Effective mass along ∇x from the ground state's density, in an oblique lattice with plane group p1

In the infinite continuum, H = −∇² + (∇²√ρ)/√ρ has ground state √ρ, where

ρ = 1 − 0.25 C₁ − 0.25 C₂ + 0.25 C₃
C₁ = sin x
C₂ = sin y
C₃ = sin(x − y)

The coordinates are the phases of the reciprocal basis vectors, in which ∇² = ∂x² + 0.5∂x∂y + 2∂y². For small k along ∇x the lowest band is φ|k|². Bound φ = m/m*, which is also a mean-field condensate's superfluid fraction at this density.

Bounds are rounded outwards (lower ones down, upper ones up). Percentages come from the printed numbers.

For periodic u, the state √ρ exp(iκ(x + u)) has energy κ²J, where J = ⟨ρ|∇(x + u)|²⟩ is a mean over the cell. The best u is exact to order κ², so φ = min J. Subdividing the cell proves 0.35 ≤ ρ ≤ 1.65, so φ ≥ 0.35. By Cauchy–Schwarz, any conserved current also gives a lower bound. A uniform one gives φ ≥ 1/⟨1/ρ⟩ ≥ 0.88. At fixed x, ρ averages to 1 − 0.25 sin x, so the best u(x) gives the harmonic mean of that, φ ≤ 0.969.

Any u has a residual r = ∇·ρ∇(x + u), and correcting it would lower J by exactly ⟨r (−∇·ρ∇)⁻¹ r⟩. Replacing ρ there by its extremes puts the minimum between J − R/0.35 and J − R/1.65, where R = ⟨r (−∇²)⁻¹ r⟩. These twelve waves are needed, with −∇²f = tf:

wave | t | mean square
f₁ = cos x | 1 | 1/2
f₂ = cos y | 2 | 1/2
f₃ = cos(x − y) | 2.5 | 1/2
f₄ = sin x | 1 | 1/2
f₅ = sin y | 2 | 1/2
f₆ = sin(x − y) | 2.5 | 1/2
f₇ = sin(x + y) | 3.5 | 1/2
f₈ = sin 2x | 4 | 1/2
f₉ = sin(2x − y) | 5 | 1/2
f₁₀ = sin(x − 2y) | 8 | 1/2
f₁₁ = sin 2y | 8 | 1/2
f₁₂ = sin(2x − 2y) | 10 | 1/2

∇x·∇C₁ = f₁, ∇x·∇C₂ = 0.25 f₂ and ∇x·∇C₃ = 0.75 f₃. So u = 0 has r = −0.25 f₁ − 0.0625 f₂ + 0.1875 f₃ and R = 0.25²×(1/2)/1 + 0.0625²×(1/2)/2 + 0.1875²×(1/2)/2.5 ≈ 0.03926, giving 0.887 ≤ φ ≤ 0.977. Next vary u in f₁, f₂ and f₃.

−∇·(C₁∇f₁) = f₈
−∇·(C₂∇f₁) = −(3/8) f₆ + (5/8) f₇
−∇·(C₃∇f₁) = −(1/8) f₅ + (7/8) f₉
−∇·(C₁∇f₂) = (7/8) f₆ + (9/8) f₇
−∇·(C₂∇f₂) = 2 f₁₁
−∇·(C₃∇f₂) = (1/8) f₄ + (15/8) f₁₀
−∇·(C₁∇f₃) = (7/8) f₅ + (13/8) f₉
−∇·(C₂∇f₃) = (3/8) f₄ − (17/8) f₁₀
−∇·(C₃∇f₃) = (5/2) f₁₂

With coefficients c₁, c₂ and c₃, J = 1 + 0.25 c₁ + 0.0625 c₂ − 0.1875 c₃ + 0.5 c₁² + c₂² + 1.25 c₃². Near its minimum, u = −0.25 f₁ − 0.03 f₂ + 0.07 f₃ has J ≈ 0.960775 and
r = −0.0025 f₂ + 0.0125 f₃ + 0.0075 f₄ + 0.0075 f₅ + 0.016875 f₆ − 0.0475 f₇ − 0.0625 f₈ + 0.083125 f₉ − 0.023125 f₁₀ − 0.015 f₁₁ − 0.04375 f₁₂.
Then R ≈ 0.00178 (its largest parts being 39% from f₉, 27% from f₈ and 18% from f₇), so 0.9556 ≤ φ ≤ 0.9597. The best u has the symmetry of ∇x·∇ρ, and all such waves up to a cutoff give:

symmetrized waves in u | J ≤ | φ ≥ | φ ≤ | width/(1 − φ) | time
6 with t ≤ 2.5 | 0.9607 | 0.9557 | 0.9596 | 9.4% | 1 ms
18 with t ≤ 8 | 0.95891 | 0.95829 | 0.95878 | 1.2% | 1 ms
42 with t ≤ 19 | 0.958650 | 0.958625 | 0.958645 | 0.048% | 1 ms
94 with t ≤ 40 | 0.95863865 | 0.95863830 | 0.95863858 | 0.00068% | 2 ms

So 1.04314599 ≤ m*/m ≤ 1.04314631. Second order in ρ − 1 gives 1 − 0.03926, which is provably too high, by about 5.1% of 1 − φ. Along ∇y, φ lies in [0.9447, 0.9448], so that direction is heavier.

Changing the modulation gives:

ρ | second order | certified φ
1 − 0.125 C₁ − 0.125 C₂ + 0.125 C₃ | 0.9902 | [0.9900, 0.9901]
1 − 0.25 C₂ + 0.25 C₃ | 0.9920 | [0.9917, 0.9918]
1 − 0.25 C₁ + 0.25 C₃ | 0.9617 | [0.9602, 0.9603]
1 − 0.25 C₁ − 0.25 C₂ | 0.9678 | [0.9668, 0.9669]